Classical Heisenberg spins on the square lattice, with J₁, J₂, J₃ and J₆

The infinite square lattice consists of the integer points (x, y), with metric R² = x² + y². Each site has a classical unit vector S in three dimensions, and H = Σ J Sᵢ·Sⱼ, counting each pair once, with couplings labelled by symmetry class.

class | R² | example | pairs per site
1 | 1 | (0,0) to (1,0) | 2
2 | 2 | (0,0) to (1,1) | 2
3 | 4 | (0,0) to (2,0) | 2
6 | 9 | (0,0) to (3,0) | 2

Bound the ground-state energy per site, E₀, for (J₁, J₂, J₃, J₆) = (−5, −2, 2, 1), (2, −2, 2, −1), (−3, 1, 1, −1) and (5, 1, −1, 1).

Decimal bounds are rounded outwards (lower ones down, upper ones up). Gaps come from the printed bounds.

The Luttinger–Tisza method relaxes |S| = 1 on every site to ⟨|S|²⟩ = 1 on average. The energy is then a quadratic form in Fourier modes, so E₀ ≥ min λ(k), where λ is Λ = ½ Σ J e^(ik·r), summed over the separations r. Here k·r = ux + vy.
Λ = J₁(cos u + cos v) + 2J₂ cos u cos v + J₃(cos 2u + cos 2v) + J₆(cos 3u + cos 3v)

Symmetric points of the zone give:
k₁ = (0°, 0°): 2J₁ + 2J₂ + 2J₃ + 2J₆
k₂ = (180°, 0°): 2J₃ − 2J₂
k₃ = (180°, 180°): 2J₂ + 2J₃ − 2J₁ − 2J₆

For (−5, −2, 2, 1), in terms of each class's mean C = ⟨Sᵢ·Sⱼ⟩, the energy per site is E = −10C₁ − 4C₂ + 4C₃ + 2C₆ ≥ −20. A squared sum of the spins a, b, c, … of a cluster is never negative, and averaging it over the cluster's symmetry images constrains these means. Brackets give the classes of its pairs. Elaborate squares can do better than simple ones, but are listed only where they match the best bound from λ.
On the square a (0,−1), b (−1,0), c (1,0), d (0,1) [ab, ac, bd, cd in class 2; ad, bc in 3], ⟨|b + c − a − d|²⟩ = 4 − 8C₂ + 4C₃, so L₁ = 1 − 2C₂ + C₃ ≥ 0.
On the straight row a (−1,0), b (0,0), c (1,0), d (2,0) [ab, bc, cd in 1; ac, bd in 3; ad in 6], ⟨|3a − b − c + 3d|²⟩ = 20 − 10C₁ − 12C₃ + 18C₆, so L₂ = 10 − 5C₁ − 6C₃ + 9C₆ ≥ 0.
On a (0,0), b (1,0), c (2,0), d (0,1), e (2,1), f (1,2) [ab, ad, bc, ce in 1; bd, be, df, ef in 2; ac, bf, de in 3; ae, af, cd, cf in a further class 4, with R² = 5], ⟨|3a − 3b + 3c − d − e + f|²⟩ = 30 − 48C₁ + 8C₂ + 14C₃, so L₃ = 15 − 24C₁ + 4C₂ + 7C₃ ≥ 0. So E + 284/27 = (74/27)L₁ + (2/9)L₂ + (10/27)L₃ ≥ 0.
In floating point, λ = −8, 8, 8 at the symmetric points. A numerical search suggests the line k = (q, q). Along it, with t = cos q, λ = 8t³ + 4t² − 16t − 4, which is least at t = 2/3. The least found is −10.5185, at k = (48.2°, 48.2°).
Coplanar spins at azimuth k·r on the site at r, with k = (48.2°, 48.2°), all at polar angle 90° (as whenever none is given), have C = (0.66653, 0.44427, −0.11147, −0.81513) and E ≤ −10.5185. So −284/27 ≤ E₀ ≤ −10.5185. Relative to the size of the upper bound, the gaps were 90% (bonds) and 0.00018% (squares, at the level of rounding). The lower bound used only ⟨|S|²⟩ = 1, so it holds for every mode. The uniform mode has eigenvalue −8, so at magnetization M, E ≥ −284/27 + (68/27)M², and a field h ≥ 136/27, which adds −hM, saturates the spins.

For (2, −2, 2, −1), E = 4C₁ − 4C₂ + 4C₃ − 2C₆ ≥ −14.
On (0,0), (1,0), (2,0) [ab, bc in 1; ac in 3], L₄ = ⟨|a + b + c|²⟩ = 3 + 4C₁ + 2C₃ ≥ 0. So E + 7 = 2L₁ + L₄ + 2(1 − C₆) ≥ 0.
Here λ = 2, 8, −2 at the symmetric points. A numerical search suggests the line k = (q, q). Along it, with t = cos q, λ = −8t³ + 4t² + 10t − 4, which is least at t = −1/2. The least found is −7, at k = (120°, 120°).
Coplanar spins with k = (120°, 120°) have C = (−1/2, 1/4, −1/2, 1) and E = −7. So E₀ = −7. The gaps were 100% (bonds) and 0 (squares).

For (−3, 1, 1, −1), E = −6C₁ + 2C₂ + 2C₃ − 2C₆ ≥ −12.
On the square a (0,0), b (1,0), c (0,1), d (1,1) [ab, ac, bd, cd in 1; ad, bc in 2], ⟨|a − b − c + d|²⟩ = 4 − 8C₁ + 4C₂, so L₅ = 1 − 2C₁ + C₂ ≥ 0.
On the centred square a (0,−1), b (−1,0), c (0,0), d (1,0), e (0,1) [ac, bc, cd, ce in 1; ab, ad, be, de in 2; ae, bd in 3], L₆ = ⟨|a + b − c + d + e|²⟩ = 5 − 8C₁ + 8C₂ + 4C₃ ≥ 0.
On the sites of L₂, ⟨|a − b + c − d|²⟩ = 4 − 6C₁ + 4C₃ − 2C₆, so L₇ = 2 − 3C₁ + 2C₃ − C₆ ≥ 0. So E + 65/14 = (10/7)L₅ + (1/14)L₆ + (6/7)L₇ + (8/7)(1 − C₆) ≥ 0.
Here λ = −4, 0, 12 at the symmetric points. A numerical search suggests the line k = (q, 0). Along it, with t = cos q, λ = −4t³ + 2t² + 2t − 4, which is least at t = −0.2743. The least found is −4.3156, at k = (105.9°, 0°). A grid of N steps along each reciprocal period misses at most B(2π/N)²/8, where B sums bounds on Λ's second derivatives in those phases. With B = 36, the grids N = 8, 64, 8192 (refined only where needed, in interval arithmetic) have the least λ = −4, −4.3142, −4.31556, and so prove E₀ ≥ −6.8, −4.358, −4.3156.
Coplanar spins with k = (105.9°, 0°) have C = (0.36302, −0.27396, 0.07505, 0.86982) and E ≤ −4.3155. So −4.3156 ≤ E₀ ≤ −4.3155. The gaps were 178% (bonds), 7.6% (squares) and 0.0023% (Luttinger–Tisza, all from the grid and rounding).

For (5, 1, −1, 1), E = 10C₁ + 2C₂ − 2C₃ + 2C₆ ≥ −16.
On (0,0), (1,0), (0,1) [ab, ac in 1; bc in 2], ⟨|2a + b + c|²⟩ = 6 + 8C₁ + 2C₂, so L₈ = 3 + 4C₁ + C₂ ≥ 0. So E + 12 = 2L₈ + 2(1 + C₁) + 2(1 − C₃) + 2(1 + C₆) ≥ 0.
Here λ = 12, −4, −12 at the symmetric points. The least found is −12, at k₃.
Collinear spins with k = (180°, 180°) have C = (−1, 1, 1, −1) and E = −12. So E₀ = −12. The gaps were 33% (bonds) and 0 (squares).